Slicing a planar region

(a) A particle is confined by hard walls to |x| < 1 and 0 < y < w, where w = 1/4 − x²/16. Enclose the lowest eigenvalue E₀ of −∇².
(b) As in (a), with w = 1/3 − x²/12.
(c) As in (a), with w = 1/2 − x²/8.

Bounds are rounded outwards (lower ones down, upper ones up), and the constants 5.78 and 49/5 are rounded down. Gaps and percentages come from the rounded numbers as printed.

(a) As
  1/4 − w = x²/16 ≥ 0
the region fits in a rectangle, and E₀ ≥ π²(1/4 + 16) = 65π²/4 > 160.38. The region's area is 1/2 − 1/24 = 11/24, so by Faber–Krahn, with the unit disc's level above 5.78, E₀ ≥ 5.78π/(11/24) = 3468π/275 > 39.61.

Each vertical slice costs at least π²/w², and π² > 49/5. So for any f(x) > 0, E₀ ≥ inf U with U = 49/(5w²) − f″/f.

f = (1 − x²) has −f″/f = −2/((1 + x)(x − 1)), and
  (1 − x)(1 + x)(2 − x)²(2 + x)²(U − 794/5) = 6432x²/5 − 7136x⁴/5 + 794x⁶/5 = x²(1 − x²)(6342/5 − 794x²/5) + 18x² ≥ 0
so E₀ ≥ 794/5 = 158.8.

f = e^(−9x²/2) has −f″/f = 9 − 81x², and
  (2 − x)²(2 + x)²(U − 497/3) = 32/15 − 128x²/3 + 1474x⁴/3 − 81x⁶ = (640/3)(x² − 1/10)² + x⁴(278 − 81x²) ≥ 0
so E₀ ≥ 497/3 > 165.66.

The state g(x)√(2/w) sin(πy/w) has the energy ∫[g′² + π²g²/w² + (π²/3 + 1/4)g²w′²/w²] and the squared norm ∫g², if g(±1) = 0. For g = 4(1 − x²)³w = 1 − 13x²/4 + 15x⁴/4 − 7x⁶/4 + x⁸/4,
  ∫g′² = 169/6 − 78 + 723/7 − 682/9 + 681/22 − 84/13 + 8/15 = 121664/45045
  ∫g²/w² = 32 − 64 + 96 − 640/7 + 160/3 − 192/11 + 32/13 = 32768/3003
  ∫g²w′²/w² = 1/6 − 3/5 + 15/14 − 10/9 + 15/22 − 3/13 + 1/30 = 512/45045
  ∫g² = 2 − 13/3 + 289/40 − 223/28 + 415/72 − 59/22 + 79/104 − 7/60 + 1/136 = 505216/765765
so E₀ ≤ [121664/45045 + 128/45045 + π²(32768/3003 + 512/135135)]/(505216/765765) < 167.39.

So 165.66 ≤ E₀ ≤ 167.39, a gap of 1.0% of E₀ itself. Numerically (uncertified) E₀ ≈ 167.138. On the same scale the lower bounds 160.38, 39.61, 158.80 and 165.66 miss it by 4.0%, 76%, 5.0% and 0.88%, and the upper by 0.15%.

(b) As
  1/3 − w = x²/12 ≥ 0
the region fits in a rectangle, and E₀ ≥ π²(1/4 + 9) = 37π²/4 > 91.29. The region's area is 2/3 − 1/18 = 11/18, so by Faber–Krahn, with the unit disc's level above 5.78, E₀ ≥ 5.78π/(11/18) = 2601π/275 > 29.71.

f = (1 − x²)e^(−x²/4) has −f″/f = 5/2 − x²/4, and
  (2 − x)²(2 + x)²(U − 725/8) = 6/5 + 701x² − 689x⁴/8 − x⁶/4 = x²(1 − x²)(691/8 + x²/4) + 4917x²/8 + 6/5 ≥ 0
so E₀ ≥ 725/8 > 90.62.

f = e^(−7x²/2) has −f″/f = 7 − 49x², and
  (2 − x)²(2 + x)²(U − 379/4) = 36/5 − 82x² + 1217x⁴/4 − 49x⁶ = (8405/36)(x² − 36/205)² + x⁴(637/9 − 49x²) ≥ 0
so E₀ ≥ 379/4 = 94.75.

For g = 3(1 − x²)³w = 1 − 13x²/4 + 15x⁴/4 − 7x⁶/4 + x⁸/4,
  ∫g′² = 169/6 − 78 + 723/7 − 682/9 + 681/22 − 84/13 + 8/15 = 121664/45045
  ∫g²/w² = 18 − 36 + 54 − 360/7 + 30 − 108/11 + 18/13 = 6144/1001
  ∫g²w′²/w² = 1/6 − 3/5 + 15/14 − 10/9 + 15/22 − 3/13 + 1/30 = 512/45045
  ∫g² = 2 − 13/3 + 289/40 − 223/28 + 415/72 − 59/22 + 79/104 − 7/60 + 1/136 = 505216/765765
so E₀ ≤ [121664/45045 + 128/45045 + π²(6144/1001 + 512/135135)]/(505216/765765) < 95.98.

So 94.75 ≤ E₀ ≤ 95.98, a gap of 1.3% of E₀ itself. Numerically (uncertified) E₀ ≈ 95.864. On the same scale the lower bounds 91.29, 29.71, 90.62 and 94.75 miss it by 4.8%, 69%, 5.5% and 1.2%, and the upper by 0.12%.

(c) As
  1/2 − w = x²/8 ≥ 0
the region fits in a rectangle, and E₀ ≥ π²(1/4 + 4) = 17π²/4 > 41.94. The region's area is 1 − 1/12 = 11/12, so by Faber–Krahn, with the unit disc's level above 5.78, E₀ ≥ 5.78π/(11/12) = 1734π/275 > 19.80.

f = (1 − x²)e^(−x²/4) has −f″/f = 5/2 − x²/4, and
  (2 − x)²(2 + x)²(U − 333/8) = 6/5 + 309x² − 297x⁴/8 − x⁶/4 = x²(1 − x²)(299/8 + x²/4) + 2173x²/8 + 6/5 ≥ 0
so E₀ ≥ 333/8 > 41.62.

f = e^(−9x²/4) has −f″/f = 9/2 − 81x²/4, and
  (2 − x)²(2 + x)²(U − 131/3) = 8/15 − 32x²/3 + 737x⁴/6 − 81x⁶/4 = (160/3)(x² − 1/10)² + x⁴(139/2 − 81x²/4) ≥ 0
so E₀ ≥ 131/3 > 43.66.

For g = 2(1 − x²)²w = 1 − 9x²/4 + 3x⁴/2 − x⁶/4,
  ∫g′² = 27/2 − 108/5 + 99/7 − 4 + 9/22 = 944/385
  ∫g²/w² = 8 − 32/3 + 48/5 − 32/7 + 8/9 = 1024/315
  ∫g²w′²/w² = 1/6 − 2/5 + 3/7 − 2/9 + 1/22 = 64/3465
  ∫g² = 2 − 3 + 129/40 − 29/14 + 3/4 − 3/22 + 1/104 = 3888/5005
so E₀ ≤ [944/385 + 16/3465 + π²(1024/315 + 64/10395)]/(3888/5005) < 44.55.

So 43.66 ≤ E₀ ≤ 44.55, a gap of 2.0% of E₀ itself. Numerically (uncertified) E₀ ≈ 44.430. On the same scale the lower bounds 41.94, 19.80, 41.62 and 43.66 miss it by 5.6%, 55%, 6.3% and 1.7%, and the upper by 0.27%.